Bounding H² instead of H: the Majorana–Hubbard model on a triangle with three tails

The γᵢ are Hermitian, with γᵢγⱼ + γⱼγᵢ = 2δᵢⱼ, and act on 8 states, of both fermion parities. A string is a Hermitian product such as iγ₁γ₂, and squares to 1. Enclose the lowest eigenvalue E₀ of
  (a) H = iγ₁γ₂ + iγ₁γ₃ + 3iγ₁γ₄ + iγ₂γ₃ + 3iγ₂γ₅ + 3iγ₃γ₆ − 2γ₁γ₂γ₃γ₆
  (b) H = iγ₁γ₂ + iγ₁γ₃ + 3iγ₁γ₄ + iγ₂γ₃ + iγ₂γ₅ + iγ₃γ₆ + 3γ₂γ₃γ₅γ₆
  (c) H = 3iγ₁γ₂ + 3iγ₁γ₃ + 3iγ₁γ₄ + 3iγ₂γ₃ + 3iγ₂γ₅ + 3iγ₃γ₆ + 2γ₁γ₂γ₃γ₄ + 2γ₁γ₂γ₃γ₅

Bounds are rounded outwards (lower ones down, upper ones up). Percentages come from the rounded numbers as printed.

(a) A sum Σ aP of mutually anticommuting strings squares to Σ a², so it is at least −√(Σ a²). Splitting the terms into such groups,
  iγ₁γ₂ + iγ₁γ₃ + 3iγ₁γ₄ ≥ −√(1 + 1 + 9) = −√11
  iγ₂γ₃ + 3iγ₃γ₆ ≥ −√(1 + 9) = −√10
  3iγ₂γ₅ − 2γ₁γ₂γ₃γ₆ ≥ −√(9 + 4) = −√13
and E₀ ≥ −√10 − √11 − √13 ≥ −10.0845.

In H², only commuting pairs leave cross terms:
  2(iγ₁γ₂)(3iγ₃γ₆) = −6γ₁γ₂γ₃γ₆
  2(iγ₁γ₂)(−2γ₁γ₂γ₃γ₆) = 4iγ₃γ₆
  2(iγ₁γ₃)(3iγ₂γ₅) = 6γ₁γ₂γ₃γ₅
  2(iγ₁γ₃)(−2γ₁γ₂γ₃γ₆) = −4iγ₂γ₆
  2(3iγ₁γ₄)(iγ₂γ₃) = −6γ₁γ₂γ₃γ₄
  2(3iγ₁γ₄)(3iγ₂γ₅) = 18γ₁γ₂γ₄γ₅
  2(3iγ₁γ₄)(3iγ₃γ₆) = 18γ₁γ₃γ₄γ₆
  2(iγ₂γ₃)(−2γ₁γ₂γ₃γ₆) = 4iγ₁γ₆
  2(3iγ₂γ₅)(3iγ₃γ₆) = 18γ₂γ₃γ₅γ₆
  2(3iγ₃γ₆)(−2γ₁γ₂γ₃γ₆) = 12iγ₁γ₂
So H² = 34 − 6γ₁γ₂γ₃γ₆ + 4iγ₃γ₆ + 12iγ₁γ₂ + 6γ₁γ₂γ₃γ₅ + 4iγ₁γ₆ − 4iγ₂γ₆ − 6γ₁γ₂γ₃γ₄ + 18γ₁γ₂γ₄γ₅ + 18γ₁γ₃γ₄γ₆ + 18γ₂γ₃γ₅γ₆. Shifting H cancels γ₁γ₂γ₃γ₆: (H − 3/2)² = 145/4 − 3iγ₂γ₃ − 3iγ₁γ₃ − 5iγ₃γ₆ + 9iγ₁γ₂ + 6γ₁γ₂γ₃γ₅ + 4iγ₁γ₆ − 4iγ₂γ₆ − 6γ₁γ₂γ₃γ₄ + 18γ₁γ₂γ₄γ₅ + 18γ₁γ₃γ₄γ₆ − 9iγ₁γ₄ + 18γ₂γ₃γ₅γ₆ − 9iγ₂γ₅.

Grouping again,
  9iγ₁γ₂ − 3iγ₁γ₃ + 4iγ₁γ₆ + 18γ₂γ₃γ₅γ₆ ≤ √(81 + 9 + 16 + 324) = √430
  −3iγ₂γ₃ + 18γ₁γ₃γ₄γ₆ ≤ √(9 + 324) = 3√37
  −6γ₁γ₂γ₃γ₄ + 6γ₁γ₂γ₃γ₅ + 18γ₁γ₂γ₄γ₅ − 4iγ₂γ₆ ≤ √(36 + 36 + 324 + 16) = 2√103
  −9iγ₁γ₄ − 9iγ₂γ₅ − 5iγ₃γ₆ ≤ 23 (term by term)
Thus (H − 3/2)² ≤ 237/4 + 3√37 + 2√103 + √430 and E₀ ≥ −9.3873.

For an upper bound, take the state with iγ₁γ₄ = iγ₂γ₅ = iγ₃γ₆ = −1. Only products of the fixed strings have nonzero means, so ⟨iγ₁γ₂⟩ = ⟨iγ₁γ₃⟩ = ⟨iγ₂γ₃⟩ = ⟨γ₁γ₂γ₃γ₆⟩ = 0. This gives ⟨H⟩ = 3·(−1) + 3·(−1) + 3·(−1) = −9.

Hence −9.3873 ≤ E₀ ≤ −9, a gap of 4.3% of the trial energy's depth below the spectrum's mean (at 0). Numerically (uncertified) E₀ ≈ −9.2634, so the upper bound has 68% of the slack.

(b) Grouping the terms,
  iγ₁γ₂ + iγ₁γ₃ + 3iγ₁γ₄ ≥ −√(1 + 1 + 9) = −√11
  iγ₂γ₃ + iγ₂γ₅ ≥ −√(1 + 1) = −√2
  iγ₃γ₆ + 3γ₂γ₃γ₅γ₆ ≥ −4 (term by term)
and E₀ ≥ −4 − √2 − √11 ≥ −8.7309.

The cross terms are
  2(iγ₁γ₂)(iγ₃γ₆) = −2γ₁γ₂γ₃γ₆
  2(iγ₁γ₃)(iγ₂γ₅) = 2γ₁γ₂γ₃γ₅
  2(3iγ₁γ₄)(iγ₂γ₃) = −6γ₁γ₂γ₃γ₄
  2(3iγ₁γ₄)(iγ₂γ₅) = 6γ₁γ₂γ₄γ₅
  2(3iγ₁γ₄)(iγ₃γ₆) = 6γ₁γ₃γ₄γ₆
  2(3iγ₁γ₄)(3γ₂γ₃γ₅γ₆) = 18iγ₁γ₂γ₃γ₄γ₅γ₆
  2(iγ₂γ₃)(3γ₂γ₃γ₅γ₆) = −6iγ₅γ₆
  2(iγ₂γ₅)(iγ₃γ₆) = 2γ₂γ₃γ₅γ₆
  2(iγ₂γ₅)(3γ₂γ₃γ₅γ₆) = 6iγ₃γ₆
  2(iγ₃γ₆)(3γ₂γ₃γ₅γ₆) = 6iγ₂γ₅
So H² = 23 − 2γ₁γ₂γ₃γ₆ + 2γ₁γ₂γ₃γ₅ − 6γ₁γ₂γ₃γ₄ + 6γ₁γ₂γ₄γ₅ + 6γ₁γ₃γ₄γ₆ + 18iγ₁γ₂γ₃γ₄γ₅γ₆ − 6iγ₅γ₆ + 2γ₂γ₃γ₅γ₆ + 6iγ₃γ₆ + 6iγ₂γ₅. Shifting H cancels iγ₃γ₆ and iγ₂γ₅: (H − 3)² = 32 − 6iγ₂γ₃ − 6iγ₁γ₃ − 2γ₁γ₂γ₃γ₆ − 6iγ₁γ₂ + 2γ₁γ₂γ₃γ₅ − 6γ₁γ₂γ₃γ₄ + 6γ₁γ₂γ₄γ₅ + 6γ₁γ₃γ₄γ₆ + 18iγ₁γ₂γ₃γ₄γ₅γ₆ − 18iγ₁γ₄ − 6iγ₅γ₆ − 16γ₂γ₃γ₅γ₆.

Grouping again,
  −6iγ₁γ₂ − 6iγ₁γ₃ − 18iγ₁γ₄ ≤ √(36 + 36 + 324) = 6√11
  −6γ₁γ₂γ₃γ₄ + 6γ₁γ₂γ₄γ₅ ≤ √(36 + 36) = 6√2
  2γ₁γ₂γ₃γ₅ − 2γ₁γ₂γ₃γ₆ − 16γ₂γ₃γ₅γ₆ ≤ √(4 + 4 + 256) = 2√66
  6γ₁γ₃γ₄γ₆ − 6iγ₅γ₆ ≤ √(36 + 36) = 6√2
  −6iγ₂γ₃ + 18iγ₁γ₂γ₃γ₄γ₅γ₆ ≤ 24 (term by term)
Thus (H − 3)² ≤ 56 + 12√2 + 6√11 + 2√66 and E₀ ≥ −7.446.

For an upper bound, take the state with iγ₂γ₃ = iγ₁γ₄ = iγ₅γ₆ = −1. Then ⟨iγ₁γ₂⟩ = ⟨iγ₁γ₃⟩ = ⟨iγ₂γ₅⟩ = ⟨iγ₃γ₆⟩ = 0, ⟨γ₂γ₃γ₅γ₆⟩ = −1. This gives ⟨H⟩ = 3·(−1) − 1 + 3·(−1) = −7.

Hence −7.446 ≤ E₀ ≤ −7, a gap of 6.4% of the trial energy's depth below the spectrum's mean (at 0). Numerically E₀ ≈ −7.1451, so the lower bound has 67% of the slack.

(c) Grouping the terms,
  3iγ₁γ₂ + 3iγ₁γ₃ + 3iγ₁γ₄ ≥ −√(9 + 9 + 9) = −3√3
  3iγ₂γ₃ + 3iγ₂γ₅ ≥ −√(9 + 9) = −3√2
  2γ₁γ₂γ₃γ₄ + 2γ₁γ₂γ₃γ₅ + 3iγ₃γ₆ ≥ −√(4 + 4 + 9) = −√17
and E₀ ≥ −3√2 − 3√3 − √17 ≥ −13.5619.

The cross terms are
  2(3iγ₁γ₂)(3iγ₃γ₆) = −18γ₁γ₂γ₃γ₆
  2(3iγ₁γ₂)(2γ₁γ₂γ₃γ₄) = −12iγ₃γ₄
  2(3iγ₁γ₂)(2γ₁γ₂γ₃γ₅) = −12iγ₃γ₅
  2(3iγ₁γ₃)(3iγ₂γ₅) = 18γ₁γ₂γ₃γ₅
  2(3iγ₁γ₃)(2γ₁γ₂γ₃γ₄) = 12iγ₂γ₄
  2(3iγ₁γ₃)(2γ₁γ₂γ₃γ₅) = 12iγ₂γ₅
  2(3iγ₁γ₄)(3iγ₂γ₃) = −18γ₁γ₂γ₃γ₄
  2(3iγ₁γ₄)(3iγ₂γ₅) = 18γ₁γ₂γ₄γ₅
  2(3iγ₁γ₄)(3iγ₃γ₆) = 18γ₁γ₃γ₄γ₆
  2(3iγ₁γ₄)(2γ₁γ₂γ₃γ₄) = −12iγ₂γ₃
  2(3iγ₂γ₃)(2γ₁γ₂γ₃γ₄) = −12iγ₁γ₄
  2(3iγ₂γ₃)(2γ₁γ₂γ₃γ₅) = −12iγ₁γ₅
  2(3iγ₂γ₅)(3iγ₃γ₆) = 18γ₂γ₃γ₅γ₆
  2(3iγ₂γ₅)(2γ₁γ₂γ₃γ₅) = 12iγ₁γ₃
So H² = 62 − 12iγ₂γ₃ + 12iγ₂γ₄ + 12iγ₁γ₃ − 12iγ₁γ₅ − 18γ₁γ₂γ₃γ₆ − 12iγ₃γ₄ − 12iγ₃γ₅ + 18γ₁γ₂γ₃γ₅ + 12iγ₂γ₅ − 18γ₁γ₂γ₃γ₄ + 18γ₁γ₂γ₄γ₅ + 18γ₁γ₃γ₄γ₆ − 12iγ₁γ₄ + 18γ₂γ₃γ₅γ₆. Shifting H cancels iγ₁γ₃ and iγ₂γ₅: (H − 2)² = 66 − 24iγ₂γ₃ + 12iγ₂γ₄ − 12iγ₁γ₅ − 18γ₁γ₂γ₃γ₆ − 12iγ₃γ₄ − 12iγ₃γ₅ − 12iγ₁γ₂ + 10γ₁γ₂γ₃γ₅ − 26γ₁γ₂γ₃γ₄ + 18γ₁γ₂γ₄γ₅ + 18γ₁γ₃γ₄γ₆ − 24iγ₁γ₄ + 18γ₂γ₃γ₅γ₆ − 12iγ₃γ₆.

Grouping again,
  −12iγ₁γ₂ − 24iγ₁γ₄ + 12iγ₂γ₄ ≤ √(144 + 576 + 144) = 12√6
  −24iγ₂γ₃ − 12iγ₃γ₄ + 18γ₁γ₂γ₄γ₅ ≤ √(576 + 144 + 324) = 6√29
  −26γ₁γ₂γ₃γ₄ − 12iγ₁γ₅ − 12iγ₃γ₅ − 18γ₁γ₂γ₃γ₆ + 18γ₁γ₃γ₄γ₆ ≤ √(676 + 144 + 144 + 324 + 324) = 2√403
  10γ₁γ₂γ₃γ₅ + 18γ₂γ₃γ₅γ₆ ≤ √(100 + 324) = 2√106
  −12iγ₃γ₆ ≤ 12
Thus (H − 2)² ≤ 78 + 12√6 + 6√29 + 2√106 + 2√403 and E₀ ≥ −12.1579.

For an upper bound, start from the state with iγ₁γ₄ = iγ₂γ₅ = iγ₃γ₆ = −1. With c = cos θ and s = sin θ, U = exp(iθG/2) has U†PU = cP + i·sPG if P anticommutes with G. Apply U in turn for
  G = iγ₂γ₆, c₁ = 4/5, s₁ = 3/5
  G = iγ₂γ₄, c₂ = 12/13, s₂ = −5/13
Only products of the fixed strings have nonzero means in the starting state, so ⟨iγ₁γ₂⟩ = s₂ = −5/13, ⟨iγ₁γ₃⟩ = ⟨γ₁γ₂γ₃γ₅⟩ = 0, ⟨iγ₁γ₄⟩ = −c₂ = −12/13, ⟨iγ₂γ₃⟩ = −s₁c₂ = −36/65, ⟨iγ₂γ₅⟩ = −c₁c₂ = −48/65, ⟨iγ₃γ₆⟩ = −c₁ = −4/5, ⟨γ₁γ₂γ₃γ₄⟩ = −s₁ = −3/5. This gives ⟨H⟩ = 3·(−5/13) + 3·(−12/13) + 3·(−36/65) + 3·(−48/65) + 3·(−4/5) + 2·(−3/5) = −57/5 = −11.4.

Hence −12.1579 ≤ E₀ ≤ −11.4, a gap of 6.6% of the trial energy's depth below the spectrum's mean (at 0). Numerically E₀ ≈ −11.7045, so the lower bound has 60% of the slack.